Foreseeing from small pieces where a 2-RDM bound needs help: 8 electrons in 7 orbitals of the molecule N=[SiH]N

The molecule H₄N₂Si (SMILES N=[SiH]N, with its heavy atoms numbered from the left). Bond lengths in Å: N1–Si 1.61; N1–H4 1.01; Si–H5 1.46. We keep 8 electrons in 7 localized RHF/def2-SVP orbitals, and freeze the other 24. Filled in the mean field: 1 = σ(N1–H4), 2 = σ(Si–H5), 3 = sp(N1), 4 = π(N1–Si). Empty: 5 = π*(N1–Si), 6 = σ*(Si–H5), 7 = σ*(N1–H4).

H = Σ h_pq E_pq + ½ Σ (pq|rs)(E_pq E_rs − δ_qr E_ps), where E_pq = a_p†a_q + b_p†b_q, and a and b annihilate up and down electrons. Our bounds are for this finite model, defined by these rounded integrals, with h_pq = h_qp, (pq|rs) = (qp|rs) = (rs|pq) and all others zero. Repulsion integrals under 8 were replaced by their mean field. All energies are in millihartree.
h11 = −3755, h22 = −2419, h33 = −3456, h44 = −3179, h55 = −2310, h66 = −1865, h77 = −2689, h12 = 3, h13 = −179, h14 = −3, h16 = 30, h17 = −502, h23 = 65, h26 = −93, h34 = −2, h36 = −225, h37 = −49, h45 = −534, h56 = 7, h57 = −5, h67 = −23
(11|11) = 752, (11|22) = 189, (11|33) = 494, (11|44) = 474, (11|55) = 318, (11|66) = 221, (11|77) = 675, (22|22) = 595, (22|33) = 196, (22|44) = 225, (22|55) = 300, (22|66) = 507, (22|77) = 180, (33|33) = 677, (33|44) = 497, (33|55) = 341, (33|66) = 242, (33|77) = 480, (44|44) = 505, (44|55) = 362, (44|66) = 259, (44|77) = 445, (55|55) = 359, (55|66) = 314, (55|77) = 301, (66|66) = 478, (66|77) = 211, (77|77) = 670
(13|13) = 33, (14|14) = 33, (15|15) = 14, (17|17) = 165, (25|25) = 22, (26|26) = 114, (34|34) = 45, (35|35) = 20, (36|36) = 24, (37|37) = 31, (45|45) = 92, (47|47) = 18, (56|56) = 25, (57|57) = 9
(11|13) = 32, (11|16) = −18, (11|17) = 50, (11|23) = −10, (11|26) = 24, (11|36) = 56, (11|37) = 37, (11|45) = 136, (22|13) = −11, (22|17) = 13, (22|23) = 19, (22|26) = −71, (22|36) = −36, (22|45) = −44, (22|67) = −8, (33|13) = 32, (33|17) = 129, (33|23) = −15, (33|26) = 25, (33|36) = 85, (33|45) = 140, (44|13) = 11, (44|17) = 106, (44|23) = −13, (44|26) = 33, (44|36) = 43, (44|45) = 110, (55|17) = 63, (55|26) = 42, (55|36) = 10, (55|45) = 14, (66|13) = −9, (66|17) = 27, (66|23) = 12, (66|26) = −58, (66|36) = −26, (66|45) = −31, (77|13) = 23, (77|16) = −14, (77|17) = 16, (77|23) = −10, (77|26) = 21, (77|36) = 55, (77|37) = 31, (77|45) = 128
(13|17) = 16, (13|36) = 12, (13|37) = 25, (13|45) = 17, (14|15) = 20, (14|34) = 17, (14|35) = 14, (14|47) = 19, (14|57) = 15, (15|34) = 13, (15|35) = 10, (15|47) = 13, (15|57) = 10, (17|36) = 24, (17|45) = 51, (23|26) = −15, (24|25) = −8, (24|56) = −8, (25|56) = 21, (26|36) = 9, (34|35) = 27, (34|47) = 10, (34|57) = 9, (35|47) = 8, (36|45) = 34, (37|45) = 9, (46|56) = −8, (47|57) = 12

We want to raise a lower bound on the energy E of the lowest singlet. In a large molecule, trying every condition would be too slow. Can small pieces of it, as in the method of increments, tell us which to add? The variational 2-RDM (two-electron reduced density matrix) lower bound, or bootstrap, is a semidefinite program. Its unknowns are the one- and two-body moments (expectation values), and it minimizes ⟨H⟩ under conditions that the true state meets. The moments that it finds, the minimizer, need not be those of any state. They can be taken real, and averaged over spin rotations. We start with the sum rules ⟨N⟩ = 8, ⟨E_pq N⟩ = 8⟨E_pq⟩ and ⟨S²⟩ = 0, and with ⟨O†O⟩ ≥ 0 for every O that removes two electrons (the P condition), adds two (Q) or moves one (G). At each step we try several further conditions, and keep the cheapest that gains at least two thirds as much as the best.

For orbital 1, say, α1 = a1†a1, β1 = b1†b1, α1′ = 1 − α1, n1 = E11, m1 = 2 − n1, S1 is its spin, and s1 and d1 project on single and double occupation. A configuration lists the number of electrons in each orbital. The upper bound comes from a truncated configuration-interaction (CI) trial state, here CISDT (up to three electrons moved from 2222000), at −15057.062. Its main configurations, with their weights rounded down, are 2222000 96.0%, 2220200 1.5%, 0222002 0.67%, 2022020 0.60%, 2221100 0.29%, 1221101 0.27%. We build several such states with the help of full CI, which is affordable here, and pick one with a small error. Full CI also guides the search, by showing how much is left to gain. Numbers are computed in floating point unless they are called proved. Proved bounds are rounded outwards. Unproved energies and gains can be off by 1 in their last digit, as we round them so that they add up. Working uses the printed numbers, an expectation value given without working uses the unrounded moments, and a 0 may be a small number rounded.

We group each empty orbital with the filled one with which it has the largest exchange integral (pq|pq), which gives {1,7}, {2,6}, {3} and {4,5}. A piece is a few of these groups, with the other orbitals frozen at their mean-field occupations. P, Q and G are exact for two electrons or two holes, so the error starts with pairs of groups. We compare them with the lowest singlet of each such piece that has two to four empty orbitals.
piece | filled orbitals | largest integral that excites both | gap
{1,2,6,7} | σ(N1–H4) and σ(Si–H5) | none | 0.012
{1,4,5,7} | σ(N1–H4) and π(N1–Si) | (17|45) = 51 | 1.133
{2,4,5,6} | σ(Si–H5) and π(N1–Si) | none | 0.646
If these errors simply added, the whole bound's would be 1.791.

Step 1. P, Q and G give −15063.366, which leaves a gap of 6.304. We show a few of the moments, rounded, in units of 10⁻⁴. We mostly pick ones that differ a lot from the trial state's, or that a test below depends on.
moment | meaning | trial state | minimizer
m1n7 | holes in σ(N1–H4) times electrons in σ*(N1–H4) | 306 | 370
m2m4 | holes in σ(Si–H5) times holes in π(N1–Si) | 1 | 215
m2n5 | holes in σ(Si–H5) times electrons in π*(N1–Si) | 9 | 275
m2n6 | holes in σ(Si–H5) times electrons in σ*(Si–H5) | 248 | 304
n5n7 | electrons in π*(N1–Si) times electrons in σ*(N1–H4) | 31 | 273
E54² | a pair from π(N1–Si) to π*(N1–Si) | −2457 | −2795
E71² | a pair from σ(N1–H4) to σ*(N1–H4) | −1616 | −1784
Against the trial state, the minimizer changes the terms of H that move no electrons by +7.53. Among the others, it saves most on moving a pair from π(N1–Si) to π*(N1–Si) (−3.11), then a pair from σ(N1–H4) to σ*(N1–H4) (−2.76), then two electrons from sp(N1) and π(N1–Si) to π*(N1–Si) and σ*(Si–H5) (−2.54).
With K = n5 + n6 + n7 electrons excited, ⟨K(K − 1)⟩/⟨K⟩ would be 1 for double excitations alone. It is 0.97 in the trial state and 2.00 in the minimizer, whose excitations come in larger bunches.

To find the numbered tests, we scan thousands of simple inequalities at the minimizer, and pick a few that it breaks, favouring short ones with a large estimated gain.

(1) X = α1′ + β5 − α7 takes integer values, so X(X − 1) ≥ 0.
⟨½X(X − 1)⟩ = ⟨α7 + α1′β5 − α1′α7 − β5α7⟩ = 117 + 25 − 98 − 77 = −33, which is impossible. The trial state gives 4.5.

Erdahl's T1 condition is ⟨O†O + OO†⟩ ≥ 0 for any sum O of products of three annihilators. The three-body terms cancel.
(2) This tests the spins and occupations of σ(Si–H5), π*(N1–Si) and σ*(Si–H5) with the T1 operators u = a2a5b6 and v = b2a5a6, writing (u,v) for ⟨u†v + vu†⟩.
(u,u) = ⟨α2α5β6 + α2′α5′β6′⟩ = ⟨α2′ − α2′α5 − α2′β6 + α5β6⟩ = 79 − 68 − 77 + 36 = −30, which is already impossible
(v,v) = ⟨β2α5α6 + β2′α5′α6′⟩ = ⟨β2′ − β2′α5 − β2′α6 + α5α6⟩ = 79 − 69 − 77 + 40 = −27, which is already impossible
(u,v) = ⟨−a2†b6†b2a6⟩ = 2
For O = u + v, (O,O) = −30 + (−27) + 2(2) = −53, which is impossible. The trial state gives 14.2.

T2 is like T1, but for products of a creator followed by two annihilators. Braces limit O to some orbitals. Doublet or quartet limits O to that spin. We can ask that a few orbitals have a positive reduced density matrix, with only the electron numbers and spins that the other orbitals can complete. Its higher moments are new unknowns, shared with any other condition on those orbitals.
A condition's cost is its number of Lagrange multipliers: one for an equation or inequality, and r(r + 1)/2 for each spin block with r rows, which makes 3724 for P, Q and G. Its gain is the rise in the bound when we add it and solve again. Its gain in its piece is defined in the same way, for the piece made of its own orbitals, with the conditions kept so far that lie there.
condition | cost | gain in its piece | gain
quartet T2 on {1,2,6,7} | 300 | 0.007 | 0.005
quartet T2 on {1,4,5,7} | 300 | 1.033 | 1.098
quartet T2 on {2,4,5,6} | 300 | 0.627 | 1.013
density matrix of {1,2,6,7} | 902 | 0.012 | 0.359
density matrix of {1,4,5,7} | 902 | 1.133 | 1.965
density matrix of {2,4,5,6} | 902 | 0.646 | 2.031
We keep the density matrix of {2,4,5,6}, and the gap falls to 4.273.

Step 2.
moment | meaning | trial state | minimizer
d7 | σ*(N1–H4) doubly occupied | 72 | 94
m2n7 | holes in σ(Si–H5) times electrons in σ*(N1–H4) | 0 | 140
n6n7 | electrons in σ*(Si–H5) times electrons in σ*(N1–H4) | 4 | 141
S5·S7 | spin correlation of π*(N1–Si) and σ*(N1–H4) | −14 | −16
E71² | a pair from σ(N1–H4) to σ*(N1–H4) | −1616 | −1762
⟨K(K − 1)⟩/⟨K⟩ is 1.58, against 0.97 in the trial state.

The negative eigenvalues of the whole T1 matrix, over spin orbitals, add up to −752 in those units, with most weight on products of the orbitals 356 (15%), 256 (8%), 127 (8%) and 147 (7%). Those of T2 add up to −3719, led by 2†36 (4%), 5†17 (3%), 6†17 (3%) and 7†17 (3%).

(3) W = 2 S1·S7 + S5·S7 vanishes unless σ*(N1–H4) has an unpaired electron. If only orbital 1 has one too, W ≥ −3/2, and if only 5 has, W ≥ −¾. If both have, W is ¾ in the quartet and −¾ ± ½√3 in the doublets. So, rounding down, W ≥ −(13/8) s7.
⟨(13/8) s7 + 2 S1·S7 + S5·S7⟩ = (13/8)(25) + 2(−17) + (−16) ≈ −9.4, which is impossible. The trial state gives 5.1.

(4) X = α1′ + α6 − α7 takes integer values, so X(X − 1) ≥ 0.
⟨½X(X − 1)⟩ = ⟨α7 + α1′α6 − α1′α7 − α6α7⟩ = 106 + 11 − 95 − 35 = −13, which is impossible. The trial state gives 7.

T2′ extends T2 by letting each of its two squares add its own single annihilators, on any of the same orbitals, to O.
condition | cost | gain in its piece | gain
T1 on {1,2,6,7} | 220 | 0.007 | 0.189
quartet T2 on {2,4,5,6} | 300 | 0.000 | 0.000
density matrix of {1,4,5,7} | 902 | 1.133 | 1.062
T1 on {1,2,4,5,6,7} | 2695 | 1.038 | 0.434
T2′ on {1,2,6,7} | 2928 | 0.012 | 0.463
T2′ on {1,4,5,7} | 2928 | 1.114 | 0.663
T2′ on {2,4,5,6} | 2928 | 0.000 | 0.000
The last addition has cut the gain of quartet T2 on {2,4,5,6} from 1.013 to 0.000. We keep the density matrix of {1,4,5,7}, and the gap falls to 3.211.

Step 3. The unit is now 10⁻⁵.
moment | meaning | trial state | minimizer
m2n7 | holes in σ(Si–H5) times electrons in σ*(N1–H4) | 1 | 1422
m3n5 | holes in sp(N1) times electrons in π*(N1–Si) | 375 | 670
m3n6 | holes in sp(N1) times electrons in σ*(Si–H5) | 409 | 1116
n6n7 | electrons in σ*(Si–H5) times electrons in σ*(N1–H4) | 45 | 1649
E54² | a pair from π(N1–Si) to π*(N1–Si) | −24568 | −26450
⟨K(K − 1)⟩/⟨K⟩ is 1.44, against 0.97 in the trial state.

(5) X = α5 + α6 − α3′ takes integer values, so X(X − 1) ≥ 0.
⟨½X(X − 1)⟩ = ⟨α3′ − α3′α5 − α3′α6 + α5α6⟩ = 336 − 183 − 333 + 97 = −83, which is impossible. The trial state gives 37.

From here on, if no candidate gains much, we also try T2′ on one or two pieces of three groups, which we pick by an estimate on the whole molecule.
condition | cost | gain in its piece | gain
T1 on {1,4,5,7} | 220 | 0.000 | 0.000
quartet T2 on {2,4,5,6} | 300 | 0.000 | 0.000
quartet T2 on {2,3,4,5,6} | 1275 | 0.041 | 0.535
T1 on {1,2,4,5,6,7} | 2695 | 0.074 | 0.189
T2′ on {1,2,6,7} | 2928 | 0.012 | 0.473
T2′ on {1,4,5,7} | 2928 | 0.000 | 0.000
We keep quartet T2 on {2,3,4,5,6}, and the gap falls to 2.676.

Step 4. The unit is now 10⁻⁴.
moment | meaning | trial state | minimizer
m2n7 | holes in σ(Si–H5) times electrons in σ*(N1–H4) | 0 | 74
m3n5 | holes in sp(N1) times electrons in π*(N1–Si) | 38 | 59
m3n6 | holes in sp(N1) times electrons in σ*(Si–H5) | 41 | 68
n6n7 | electrons in σ*(Si–H5) times electrons in σ*(N1–H4) | 4 | 107
E71² | a pair from σ(N1–H4) to σ*(N1–H4) | −1616 | −1719
Against the trial state, the minimizer changes the terms of H that move no electrons by +5.86. Among the others, it saves most on moving a pair from σ(N1–H4) to σ*(N1–H4) (−1.69), then a pair from π(N1–Si) to π*(N1–Si) (−1.65), then a pair from σ(Si–H5) to σ*(Si–H5) (−1.13).
⟨K(K − 1)⟩/⟨K⟩ is 1.29, against 0.97 in the trial state.

The negative eigenvalues of T1 add up to −401, led by 356 (10%), 357 (10%), 126 (9%) and 256 (7%). Those of T2 add up to −1771, led by 1†35 (3%), 5†17 (3%), 7†17 (3%) and 6†17 (3%).

(6) This tests the amplitude for moving two electrons from σ(N1–H4) and σ*(Si–H5) to sp(N1) and σ*(N1–H4) with the T1 operators u = a3a5a6, v = a3a5a7 and w = a1a5a6.
(u,u) = ⟨α3α5α6 + α3′α5′α6′⟩ = ⟨α3′ − α3′α5 − α3′α6 + α5α6⟩ = 32 − 15 − 26 + 11 = 2
(v,v) = ⟨α3α5α7 + α3′α5′α7′⟩ = ⟨α3′ − α3′α5 − α3′α7 + α5α7⟩ = 32 − 15 − 13 + 10 = 14
(w,w) = ⟨α1α5α6 + α1′α5′α6′⟩ = ⟨α1′ − α1′α5 − α1′α6 + α5α6⟩ = 95 − 10 − 18 + 11 = 78
(u,v) = ⟨−a7†a6α3′ + a7†a6α5⟩ = −1 + (−6) = −7
(u,w) = ⟨−a3†a1 + a3†a1α5 + a3†a1α6⟩ = −8 + (−4) + 0 = −12
(v,w) = ⟨a3†a7†a6a1⟩ = −26
For O = 3u + 2v + w, (O,O) = 9(2) + 4(14) + 78 + 12(−7) + 6(−12) + 4(−26) = −108, which is impossible. The trial state gives 46.

condition | cost | gain in its piece | gain
T1 on {2,4,5,6} | 220 | 0.000 | 0.000
density matrix of {1,2,6,7} | 902 | 0.012 | 0.243
quartet T2 on {1,2,3,6,7} | 1275 | 0.234 | 0.237
T2′ on {1,2,6,7} | 2928 | 0.012 | 0.074
T2′ on {1,4,5,7} | 2928 | 0.000 | 0.000
T2′ on {1,2,4,5,6,7} | 30201 | 0.164 | 0.355
We keep the density matrix of {1,2,6,7}, and the gap falls to 2.433.

At one of the four steps, a condition with the largest gain in its piece also gained most in the whole. These four additions cost 3981. Leaving out each addition in turn would lose 0.305, 0.907, 0.113 and 0.243. For comparison, P, Q and G would leave 2.173 with all of T1 at a cost of 6958, or 1.146 with all of T2′ at a cost of 74781.

For the conditions that we kept, the Lagrange multipliers write H as a constant plus terms with nonnegative expectation values (a sum-of-squares certificate, too long to print). Rounding them and the trial state, checking in exact arithmetic and rounding the result outwards proves −15059.495 ≤ E ≤ −15057.061.
Evaluating the certificate in the trial state shows where the remaining gap is, rounded so as to add up: 0.316 in P, 0.356 in Q, 1.056 in G, 0.191 in the density matrix of {2,4,5,6}, 0.216 in the density matrix of {1,4,5,7}, 0.081 in quartet T2 on {2,3,4,5,6} and 0.217 in the density matrix of {1,2,6,7}. Full CI gives −15058.121, so 1.059 of the gap is the trial state's own error.